Twelve impenetrable particles of unequal masses

Point particles of masses 2, 4, 2, 2, 3, 3, 2, 6, 1, 4, 6 and 3 keep that order in a hard box of length 1. H = −Σ(1/mᵢ)∂ᵢ², and ψ vanishes at every contact, so this is a billiard in a 12-simplex. Bound its ground energy E, in units of π².

Bounds are rounded outwards (lower ones down, upper ones up). Percentages come from the printed bounds.

Equal masses m are free fermions with E = 650/m, and adding mass lowers E, so 325/3 ≤ E ≤ 650.

Let s₀, …, s₁₂ be the gaps. Their product φ is positive, and its local energy Hφ/φ, whose minimum is a lower bound (Barta), is 1/(s₀s₁) + 1/(2s₁s₂) + 1/(s₂s₃) + 1/(s₃s₄) + 2/(3s₄s₅) + 2/(3s₅s₆) + 1/(s₆s₇) + 1/(3s₇s₈) + 2/(s₈s₉) + 1/(2s₉s₁₀) + 1/(3s₁₀s₁₁) + 2/(3s₁₁s₁₂). Apply AM–GM with the weights (7, 3, 5, 5, 4, 4, 6, 2, 8, 3, 3, 6)/56. The resulting monomial is least at s = (7, 10, 8, 10, 9, 8, 10, 8, 10, 11, 6, 9, 6)/112, so π²E ≥ 8×56³/(6¹²·7⁷·8³²·9¹⁸·10⁵⁰·11¹¹·12²²·14⁷·18⁹)^(1/56), or E ≥ 155.5.

Dropping the kinetic energy of every (k + 1)-th particle turns it into a wall that may stand anywhere. A block between walls costs e/length², and by Hölder the blocks together cost at least (Σ∛e)³. Unequal blocks are triangles and tetrahedra, certified by finite elements. Their e and all cube roots are rounded down.

k | frozen particles | blocks' masses and e | cost
1 | 1, 3, 5, 7, 9, 11 | (4) 1/4; (2) 1/2; (3) 1/3; (6) 1/6; (4) 1/4; (3) 1/3 | (0.629 + 0.793 + 0.693 + 0.550 + 0.629 + 0.693)³ ≥ 63.37
1 | 2, 4, 6, 8, 10, 12 | (2) 1/2; (2) 1/2; (3) 1/3; (2) 1/2; (1) 1; (6) 1/6 | (0.793 + 0.793 + 0.693 + 0.793 + 1 + 0.550)³ ≥ 98.73
2 | 1, 4, 7, 10 | (4, 2) 1.821; (3, 3) 5/3; (6, 1) 2.475; (6, 3) 1.214 | (1.221 + 1.185 + 1.352 + 1.066)³ ≥ 112.2
2 | 2, 5, 8, 11 | (2) 1/2; (2, 2) 5/2; (3, 2) 2.062; (1, 4) 2.812; (3) 1/3 | (0.793 + 1.357 + 1.272 + 1.411 + 0.693)³ ≥ 168.7
2 | 3, 6, 9, 12 | (2, 4) 1.821; (2, 3) 2.062; (2, 6) 1.555; (4, 6) 1.031 | (1.221 + 1.272 + 1.158 + 1.010)³ ≥ 101.2
3 | 1, 5, 9 | (4, 2, 2) 5.629; (3, 2, 6) 4.358; (4, 6, 3) 3.506 | (1.778 + 1.633 + 1.519)³ ≥ 119.8
3 | 2, 6, 10 | (2) 1/2; (2, 2, 3) 6.125; (2, 6, 1) 7.398; (6, 3) 1.214 | (0.793 + 1.829 + 1.948 + 1.066)³ ≥ 179.0
3 | 3, 7, 11 | (2, 4) 1.821; (2, 3, 3) 5.427; (6, 1, 4) 5.466; (3) 1/3 | (1.221 + 1.757 + 1.761 + 0.693)³ ≥ 160.2
3 | 4, 8, 12 | (2, 4, 2) 5.861; (3, 3, 2) 5.427; (1, 4, 6) 5.678 | (1.802 + 1.757 + 1.784)³ ≥ 152.5

Each particle moves in k of its k + 1 rows, so E ≥ 63.37 + 98.73 ≥ 162.1, E ≥ (112.2 + 168.7 + 101.2)/2 ≥ 191.0 and E ≥ (119.8 + 179.0 + 160.2 + 152.5)/3 ≥ 203.8. From above, try Πsᵃ, with a power a for each gap.

gap | adjacent Σ1/m | a | Σ(1/m)/(2a − 1) | mean s
s₀ | 1/2 | 5/4 | 1/3 | 3.5/51.5 = 0.068
s₁ | 1/2 + 1/4 = 3/4 | 3/2 | 3/8 | 4/51.5 = 0.078
s₂ | 1/4 + 1/2 = 3/4 | 3/2 | 3/8 | 4/51.5 = 0.078
s₃ | 1/2 + 1/2 = 1 | 7/4 | 2/5 | 4.5/51.5 = 0.087
s₄ | 1/2 + 1/3 = 5/6 | 3/2 | 5/12 | 4/51.5 = 0.078
s₅ | 1/3 + 1/3 = 2/3 | 3/2 | 1/3 | 4/51.5 = 0.078
s₆ | 1/3 + 1/2 = 5/6 | 3/2 | 5/12 | 4/51.5 = 0.078
s₇ | 1/2 + 1/6 = 2/3 | 3/2 | 1/3 | 4/51.5 = 0.078
s₈ | 1/6 + 1 = 7/6 | 7/4 | 7/15 | 4.5/51.5 = 0.087
s₉ | 1 + 1/4 = 5/4 | 7/4 | 1/2 | 4.5/51.5 = 0.087
s₁₀ | 1/4 + 1/6 = 5/12 | 5/4 | 5/18 | 3.5/51.5 = 0.068
s₁₁ | 1/6 + 1/3 = 1/2 | 5/4 | 1/3 | 3.5/51.5 = 0.068
s₁₂ | 1/3 | 5/4 | 2/9 | 3.5/51.5 = 0.068

With Σ(2a + 1) = 51.5 and the fourth column's sum, Dirichlet's integral gives π²E ≤ 50.5×49.5×(287/60)/4. A polynomial factor improves on it:

degree | terms | E ≤ | excess over 203.8 | time
0 | 1 | 302.9 | 49% | 10 ms
1 | 13 | 300.6 | 47% | 10 ms
2 | 91 | 277.1 | 36% | 30 ms
3 | 455 | 271.1 | 33% | 0.6 s

So 203.8 ≤ E ≤ 271.1, where the lower bound is that of k = 3. The last trial state has the mean gaps (0.067, 0.078, 0.079, 0.087, 0.081, 0.076, 0.081, 0.076, 0.090, 0.092, 0.065, 0.068, 0.060).